Certifying the spin gap of a C₁₂H₁₂ non-Kekulé diradical with one hexagon in the Hubbard model

The molecule is C₁₂H₁₂, with the SMILES [CH2]C(=C)c1ccc([CH2])cc1C=C. Its 12 carbons, numbered in that order, have one π orbital each, and the 12 bonds are 1–2–3, 4–5–6–7–8, 9–10–11–12, 2–4, 4–10 and 7–9. The Hamiltonian is H = −t Σ hᵢⱼ + U Σ nᵢ↑nᵢ↓, where hᵢⱼ = Σσ (c†ᵢσ cⱼσ + h.c.) hops along a bond. Here t = 1 and U = 3, so energies are in units of t.

For 12 π electrons in this finite lattice model, E(S) is the lowest energy with total spin S. Which spin lies lowest, and by how much?

Bounds are rounded outwards (lower ones down, upper ones up). Gaps and ratios come from the rounded numbers.

The Hückel levels are ±2.321, ±1.732, ±1.479, ±1, ±0.651 and 0 (twice), so 12 free electrons leave an open shell, with two in the two orbitals at 0. That level is spanned by |1⟩ − |3⟩ and |1⟩ − |4⟩ + |6⟩ − 2|8⟩ + |9⟩. Atoms 1, 3, 4, 6, 8, 9 and 11 form one sublattice, against five in the other, so Lieb's theorem gives S = 1, but not the size of the gap. The table has the first four of the seven possible spins.

S | multiplets | free electrons | E(S) ≤ (Lanczos vector)
0 | 226,512 | −14.37 | −7.939
1 | 382,239 | −14.37 | −8.003
2 | 196,625 | −13.06 | −7.300
3 | 44,044 | −11.06 | −6.163

The trial states suggest Δ = E(0) − E(1) ≈ 0.064, but a positive lower bound on Δ needs a lower bound on E(0) above −8.003. We minimize ⟨H⟩ over moments for which ⟨A†B⟩ is a positive semidefinite matrix, and verify the dual solution in interval arithmetic. The sector enters as ⟨A†Z⟩ = 0 for Z = Σnᵢ − 12 and the total Sᶻ − S and S⁺, which annihilate a multiplet's top state. Moments are averaged over particle–hole conjugation and the symmetry (1↔3). Rung 0 draws A and B from 1, cᵢσ, nᵢ, nᵢ↑nᵢ↓, cᵢ↑cᵢ↓ and the spins Sᵢ, and each later rung adds a family, all together with adjoints, spin-rotated images and i ↔ j.

rung | added | moments | seconds | E(0) ≥ | E(1) ≥ | Δ ≥ | Δ ≤
0 | – | 265 and 469 | 0.5 | −14.368 | −14.368 | −6.365 | 6.429
1 | nᵢ↓cᵢ↑ on the 12 atoms | 346 and 636 | 0.8 | −8.958 | −8.713 | −0.955 | 0.774
2 | Sᶻᵢcⱼ↑ + S⁻ᵢcⱼ↓ on the 12 bonds | 643 and 1274 | 3.5 | −8.386 | −8.288 | −0.383 | 0.349
3 | Sᶻᵢcₖ↑ + S⁻ᵢcₖ↓ on the 16 pairs i, k two bonds apart | 1346 and 2761 | 22 | −8.212 | −8.180 | −0.209 | 0.241
4 | c†ᵢσ cⱼσ′ and cᵢσ cⱼσ′ on the 12 bonds | 1693 and 3520 | 39 | −8.206 | −8.173 | −0.203 | 0.234

No rung proves Δ > 0: the last leaves 0.267 between the bounds on E(0), which is 4.2 times the expected gap. The differences of each rung's two lower bounds, −0.245, −0.098, −0.032 and −0.033 from rung 1 on, are only estimates, and rungs 1, 2, 3 and 4 have the sign opposite to the trial states'.

Fixing Sᶻ = 0 alone could never prove this order, since the triplet has such a component too. At rung 2 the bound with no condition on the spin is −8.410, against −8.386 for S = 0.

Some uncertified moments at rung 4, beside the symmetry-averaged trial states', are:

moment | S = 0, optimum | S = 0, trial | S = 1, optimum | S = 1, trial
⟨Sᶻ₁⟩ | 0.000 | 0.000 | 0.315 | 0.323
⟨Sᶻ₂⟩ | 0.000 | 0.000 | −0.094 | −0.108
⟨Sᶻ₄⟩ | 0.000 | 0.000 | 0.087 | 0.113
⟨Sᶻ₅⟩ | 0.000 | 0.000 | −0.042 | −0.071
⟨Sᶻ₆⟩ | 0.000 | 0.000 | 0.091 | 0.116
⟨Sᶻ₇⟩ | 0.000 | 0.000 | −0.060 | −0.083
⟨Sᶻ₈⟩ | 0.000 | 0.000 | 0.316 | 0.344
⟨Sᶻ₉⟩ | 0.000 | 0.000 | 0.096 | 0.119
⟨h₁₂⟩ | 1.073 | 1.129 | 1.078 | 1.098
⟨h₂₄⟩ | 0.775 | 0.581 | 0.756 | 0.705
⟨h₄₅⟩ | 1.050 | 1.124 | 1.054 | 1.060
⟨h₄,₁₀⟩ | 0.971 | 1.056 | 0.971 | 0.991
⟨h₅₆⟩ | 1.243 | 1.177 | 1.233 | 1.234
⟨h₆₇⟩ | 0.953 | 1.022 | 0.957 | 0.960
⟨h₇₈⟩ | 1.026 | 0.890 | 1.007 | 1.015
⟨h₇₉⟩ | 0.984 | 1.050 | 0.993 | 0.985
electrons per orbital at −1.000 | 1.822 | 1.812 | 1.811 | 1.814
electrons per orbital at −0.651 | 1.759 | 1.767 | 1.744 | 1.766
electrons per orbital at 0.000 | 1.000 | 1.000 | 1.000 | 1.000
electrons per orbital at 0.651 | 0.241 | 0.233 | 0.256 | 0.234

For other values of U the first rungs give these lower bounds on Δ.

U | E(1) ≤ | E(0) ≤ | difference | rung 1 | rung 2
1 | −11.816 | −11.775 | 0.041 | −0.311 | −0.116
2 | −9.702 | −9.646 | 0.056 | −0.654 | −0.253
4 | −6.679 | −6.610 | 0.069 | −1.162 | −0.471
8 | −3.807 | −3.747 | 0.060 | −1.267 | −0.469
16 | −1.981 | −1.947 | 0.034 | −0.868 | −0.277